Moment hierarchy for the spin-1/2 XY model on the pendant-spin tungsten carbide net, J = (1, 1)

Spins 1/2 with Pauli matrices X, Y, Z sit on the infinite tungsten carbide net with one extra site hanging from every site. Its 3D cell has four sites (A1, A2, B1, B2), and A2(−1,0,0) is A2 shifted by (−1,0,0) cells. Each cell's eight bonds form two symmetry classes:
class 1, J₁ = 1: A1–A2, A1–A2(−1,0,0), A1–A2(0,1,0), A1–A2(0,0,1), A1–A2(−1,0,1), A1–A2(0,1,1) (making a connected net)
class 2, J₂ = 1: A1–B1, A2–B2 (to the pendant sites, making dimers)
H = Σ J (XᵢXⱼ + YᵢYⱼ) counts each bond once. Bound the ground-state energy per site, e.

Bounds and proved ranges are rounded outwards (lower ends down, upper ends up). Gaps and percentages come from the printed numbers.

Let t₁, t₂ be the means of ⟨XX + YY⟩ over each class. Then e = 1.5 t₁ + 0.5 t₂. Averaged over spin rotations about z, a bond has ⟨XX⟩ = ⟨YY⟩ = t/2. Squares give a first bound. Products are symmetrized, so that anticommuting strings cancel, and a string outside H is bounded by ±1.
Call A1 site 0 and A2, A2(−1,0,0), A2(0,1,0), A2(0,0,1), A2(−1,0,1), A2(0,1,1), B1 sites 1 to 7, with T₁ = X₀X₁+X₀X₂+X₀X₃+X₀X₄+X₀X₅+X₀X₆+Y₀Y₁+Y₀Y₂+Y₀Y₃+Y₀Y₄+Y₀Y₅+Y₀Y₆ and T₂ = X₀X₇+Y₀Y₇. For V = 6.1 + 0.5 T₁ + T₂,
  0 ≤ V² = 37.21 + 6.1 T₁ + 12.2 T₂ + 0.25 T₁² + T₁T₂ + T₂².
On average T₁ = 6t₁, T₂ = t₂, T₁² ≤ 84, T₁T₂ ≤ 12 and T₂² ≤ 4, so 36.6 t₁ + 12.2 t₂ ≥ −74.21.
Multiplying by 0.04098 gives e ≥ −3.04113 + R, with the remainder R = 0.00014 t₁ + 0.00005 t₂ (rounded away from zero). Since t₁ ≥ −2 and t₂ ≥ −2, R ≥ −0.00038. So e ≥ −3.0416.

Any state bounds e from above. These repeat a unit along the given cell vectors, perhaps with commuting or disjoint gates on top, so that interval arithmetic can evaluate them on the infinite lattice.
optimized unit | repeated by | e ≤
four unentangled spins | (1,0,0) (0,1,0) (0,0,1) | −2 + 10⁻⁶
four spins with 8 commuting gates exp(−iθSᶻSᶻ), one a bond, in local axes | (1,0,0) (0,1,0) (0,0,1) | −2.1018
one 16-site cluster | (2,2,0) (1,0,1) (0,1,1) | −2.0724
one 16-site cluster joined by two 4-site gates | (1,0,1) (1,0,−1) (0,2,0) | −2.0936

The matrix ⟨P†Q⟩ over any list of operators is positive semidefinite in every state. A ground state averaged over symmetries keeps its energy, so entries can be equated under translations and 24 point operations, and many vanish or coincide by spin symmetries and time reversal. Optimizing over the remaining entries, or moments, is a semidefinite program, whose dual certificate is verified in interval arithmetic. Lists are centred on A1 and B1, with 1 included, and reach is the sum of an operator's sites' distances from the centre, in bonds. For example, with A1, A2, B1, A2(−1,0,0) as sites 0 to 3, the matrix's real part includes
P \ Q | X₀ | X₁ | X₂ | iZ₀Y₂ | iZ₀Y₃
X₀ | 1 | (1/2)t₁ | (1/2)t₂ | (1/2)t₂ | (1/2)t₁
X₁ | (1/2)t₁ | 1 | ⟨X₁X₂⟩ | 0 | 0
X₂ | (1/2)t₂ | ⟨X₁X₂⟩ | 1 | −⟨Z₀Z₂⟩ | 0
iZ₀Y₂ | (1/2)t₂ | 0 | −⟨Z₀Z₂⟩ | 1 | ⟨X₁X₂⟩
iZ₀Y₃ | (1/2)t₁ | 0 | 0 | ⟨X₁X₂⟩ | 1

rung | operators added (how many at each centre) | moments | e ≥ | relative gap to −2.1018 | uncertified t₁, t₂ | seconds
1 | X, Y, Z to reach 1 (24+6); H's own bond strings to reach 1 (14+2) | 12 | −2.8285 | 35% | −1.41, −1.41 | <0.1
2 | X, Y, Z to reach 3 (288+102); H's own bond strings to reach 3 (86+14) | 274 | −2.8285 | 35% | −1.41, −1.41 | 0.2
3 | other Pauli strings on bonds to reach 1 (49+7) | 293 | −2.1804 | 3.7% | −1.05, −1.20 | 0.4
4 | products of spins two steps apart to reach 2 (423+54) | 1102 | −2.1409 | 1.9% | −1.03, −1.18 | 2
5 | X, Y, Z to reach 4 (636+288); H's own bond strings to reach 5 (306+86); other Pauli strings on bonds to reach 3 (301+49) | 3417 | −2.1324 | 1.5% | −1.03, −1.17 | 40
Three-spin products live on connected triples.

Starting from rung 4's −2.1409, each group of operators is either dropped or extended by one shell, and the extensions' gains were used to choose rung 5:
operators | e ≥ if dropped | next reach (how many) | moments | e ≥ if extended
X, Y, Z | −2.1569 | 4 (636+288) | 1314 | −2.1338
H's own bond strings | −2.1409 | 5 (306+86) | 2172 | −2.1409
other Pauli strings on bonds | −2.1530 | 3 (301+49) | 2091 | −2.1388
products of spins two steps apart | −2.1804 | not run | – | –
three-spin products | absent | 2 (567+0) | 2207 | −2.1405
Dropping products of spins two steps apart costs most, 0.0395 or 101% of that rung's gap. Of the extensions that were run, that of X, Y, Z gains most, 0.0071 or 18% of that rung's gap. Adding other Pauli strings on bonds gained 0.6481 at first, but only 0.0121 of that is lost by dropping them now.

Rung 5 raises the −3.0416 worked out above to −2.1324, with a separate certificate that isn't printed. So −2.1324 ≤ e ≤ −2.1018, which is 0.1018 to 0.1324 below the unentangled state's −2. Quantum Monte Carlo on 864 sites at temperature 1/10 gives an uncertified −2.1125 ± 0.0005, 65% of the way from the lower bound to the upper. Minimizing and maximizing a mean under rung 4 and e ≤ −2.1018 bounds it too.
symmetry-averaged mean | rung 5, uncertified | best trial state | proved range
t₁ | −1.032 | −1.020 | −1.070 to −0.949
t₂ | −1.169 | −1.143 | −1.357 to −0.996
XX on A1–A1(1,0,0) (2 steps) | 0.472 | not run | 0.399 to 0.518
XX on A1–A1(0,0,1) (2 steps) | 0.478 | not run | 0.384 to 0.544
XX on A1–A2(1,1,0) (3 steps) | −0.466 | not run | −0.526 to −0.359
XX on A1–B1(1,0,0) (3 steps) | −0.483 | not run | −0.547 to −0.381
XX on A1–B2(1,1,0) (4 steps) | 0.482 | not run | not run

At other values of J₂, rung 4 and a state with commuting gates, its repeating unit and angles chosen afresh for each row, give these bounds, beside the rung's uncertified means:
J₂ | e ≥ | e ≤ | relative gap | t₁ | t₂ | XX on A1–A1(1,0,0)
0.25 | −1.7284 | −1.6970 | 1.9% | −1.07 | −1.01 | 0.48
0.5 | −1.8590 | −1.8266 | 1.8% | −1.06 | −1.07 | 0.48
0.75 | −1.9966 | −1.9615 | 1.8% | −1.05 | −1.13 | 0.48
1.25 | −2.2916 | −2.2473 | 2.0% | −1.01 | −1.23 | 0.46
1.5 | −2.4485 | −2.3980 | 2.1% | −0.99 | −1.28 | 0.45
2 | −2.7803 | −2.7153 | 2.4% | −0.94 | −1.37 | 0.43